Euler–Rayleigh sums for a finite-range well in two dimensions

(a) A particle in two dimensions has H = p² − λv, with ħ = 1, v = 1 − r for r < 1 and v = 0 beyond. Enclose the coupling λ₁ above which it has a negative level with angular momentum ℓ = 1. Also bound the next such coupling λ₂ with the same symmetry.
(b) As in (a), with ℓ = 2.
(c) As in (a), with ℓ = 3.

Bounds are rounded outwards (lower ones down, upper ones up). Gaps and percentages come from the rounded numbers as printed.

(a) Writing ψ = re^(iθ)f(r) makes f a radial function in 4 dimensions, with ∇²f = f″ + 3f′/r and weight r³. At zero energy f ∝ 1/r² outside, so f′(1) = −2f(1). The regular solution of −∇²f = λvf is Σ(−λ)ᵏfₖ, with f₀ = 1, and each rⁿ in vfₖ puts rⁿ⁺²/((n + 2)(n + 4)) into fₖ₊₁. With cₖ = fₖ(1) + fₖ′(1)/2, Σ(−λ)ᵏcₖ is entire of order ½ and equals Π(1 − λ/λⱼ). Newton's identities give sₖ = Σλⱼ⁻ᵏ, and sₖ^(−1/k) < λ₁ < sₖ₋₁/sₖ.

Order 1:
  f₁ = r²/8 − r³/15
  c₁ = 1/4 − 1/6 = 1/12
  s₁ = c₁ = 1/12
so λ₁ ≥ 12.

Order 2:
  f₂ = r⁴/192 − 23r⁵/4200 + r⁶/720
  c₂ = 1/64 − 23/1200 + 1/180 = 29/14400
  s₂ = c₁s₁ − 2c₂ = 1/144 − 29/7200 = 7/2400
so λ₁ ≥ 18.51 and λ₁ ≤ 28.58.

Order 3:
  f₃ = r⁶/9216 − 359r⁷/2116800 + 173r⁸/2016000 − r⁹/71280
  c₃ = 1/2304 − 359/470400 + 173/403200 − 1/12960 = 289/12700800
  s₃ = c₁s₂ − c₂s₁ + 3c₃ = 7/28800 − 29/172800 + 289/4233600 = 9/62720
so λ₁ ≥ 19.1 and λ₁ ≤ 20.326.

So 19.100 ≤ λ₁ ≤ 20.326, a gap of 6.4% of λ₁ itself. Numerically (uncertified) λ₁ ≈ 19.1980. On the same scale the lower bounds 12.000, 18.510 and 19.100 miss it by 37%, 3.6% and 0.51%, and the upper bounds 28.580 and 20.326 by 49% and 5.9%.

Removing the first term from s₂, which works best, gives λ₂ ≥ (7/2400 − 1/20.326²)^(−1/2) ≥ 44.8, against about 79.8 (uncertified).

(b) Writing ψ = r²e^(2iθ)f(r) makes f a radial function in 6 dimensions, with ∇²f = f″ + 5f′/r and weight r⁵. At zero energy f ∝ 1/r⁴ outside, so f′(1) = −4f(1). The regular solution of −∇²f = λvf is Σ(−λ)ᵏfₖ, with f₀ = 1, and each rⁿ in vfₖ puts rⁿ⁺²/((n + 2)(n + 6)) into fₖ₊₁. With cₖ = fₖ(1) + fₖ′(1)/4, Σ(−λ)ᵏcₖ is entire of order ½ and equals Π(1 − λ/λⱼ).

Order 1:
  f₁ = r²/12 − r³/21
  c₁ = 1/8 − 1/12 = 1/24
  s₁ = c₁ = 1/24
so λ₁ ≥ 24.

Order 2:
  f₂ = r⁴/384 − 11r⁵/3780 + r⁶/1260
  c₂ = 1/192 − 11/1680 + 1/504 = 13/20160
  s₂ = c₁s₁ − 2c₂ = 1/576 − 13/10080 = 1/2240
so λ₁ ≥ 47.3 and λ₁ ≤ 93.4.

Order 3:
  f₃ = r⁶/23040 − 667r⁷/9313920 + r⁸/25920 − r⁹/147420
  c₃ = 1/9216 − 667/3386880 + 1/8640 − 1/45360 = 107/20321280
  s₃ = c₁s₂ − c₂s₁ + 3c₃ = 1/53760 − 13/483840 + 107/6773760 = 17/2257920
so λ₁ ≥ 51 and λ₁ ≤ 59.3.

So 51.0 ≤ λ₁ ≤ 59.3, a gap of 16% of λ₁ itself. Numerically (uncertified) λ₁ ≈ 52.10. On the same scale the lower bounds 24.0, 47.3 and 51.0 miss it by 54%, 9.2% and 2.1%, and the upper bounds 93.4 and 59.3 by 79% and 14%.

Removing the first term from s₂, which works best, gives λ₂ ≥ (1/2240 − 1/59.3²)^(−1/2) ≥ 78.5, against about 137.2 (uncertified).

(c) Writing ψ = r³e^(3iθ)f(r) makes f a radial function in 8 dimensions, with ∇²f = f″ + 7f′/r and weight r⁷. At zero energy f ∝ 1/r⁶ outside, so f′(1) = −6f(1). The regular solution of −∇²f = λvf is Σ(−λ)ᵏfₖ, with f₀ = 1, and each rⁿ in vfₖ puts rⁿ⁺²/((n + 2)(n + 8)) into fₖ₊₁. With cₖ = fₖ(1) + fₖ′(1)/6, Σ(−λ)ᵏcₖ is entire of order ½ and equals Π(1 − λ/λⱼ).

Order 1:
  f₁ = r²/16 − r³/27
  c₁ = 1/12 − 1/18 = 1/36
  s₁ = c₁ = 1/36
so λ₁ ≥ 36.

Order 2:
  f₂ = r⁴/640 − 43r⁵/23760 + r⁶/1944
  c₂ = 1/384 − 43/12960 + 1/972 = 49/155520
  s₂ = c₁s₁ − 2c₂ = 1/1296 − 49/77760 = 11/77760
so λ₁ ≥ 84 and λ₁ ≤ 197.

Order 3:
  f₃ = r⁶/46080 − 641r⁷/17297280 + 71r⁸/3421440 − r⁹/262440
  c₃ = 1/23040 − 641/7983360 + 497/10264320 − 1/104976 = 2593/1293304320
  s₃ = c₁s₂ − c₂s₁ + 3c₃ = 11/2799360 − 49/5598720 + 2593/431101440 = 257/215550720
so λ₁ ≥ 94.3 and λ₁ ≤ 118.7.

So 94.3 ≤ λ₁ ≤ 118.7, a gap of 25% of λ₁ itself. Numerically (uncertified) λ₁ ≈ 98.38. On the same scale the lower bounds 36.0, 84.0 and 94.3 miss it by 63%, 15% and 4.1%, and the upper bounds 197.0 and 118.7 by 100% and 21%.

Removing the first term from s₂, which works best, gives λ₂ ≥ (11/77760 − 1/118.7²)^(−1/2) ≥ 119.1, against about 207.8 (uncertified).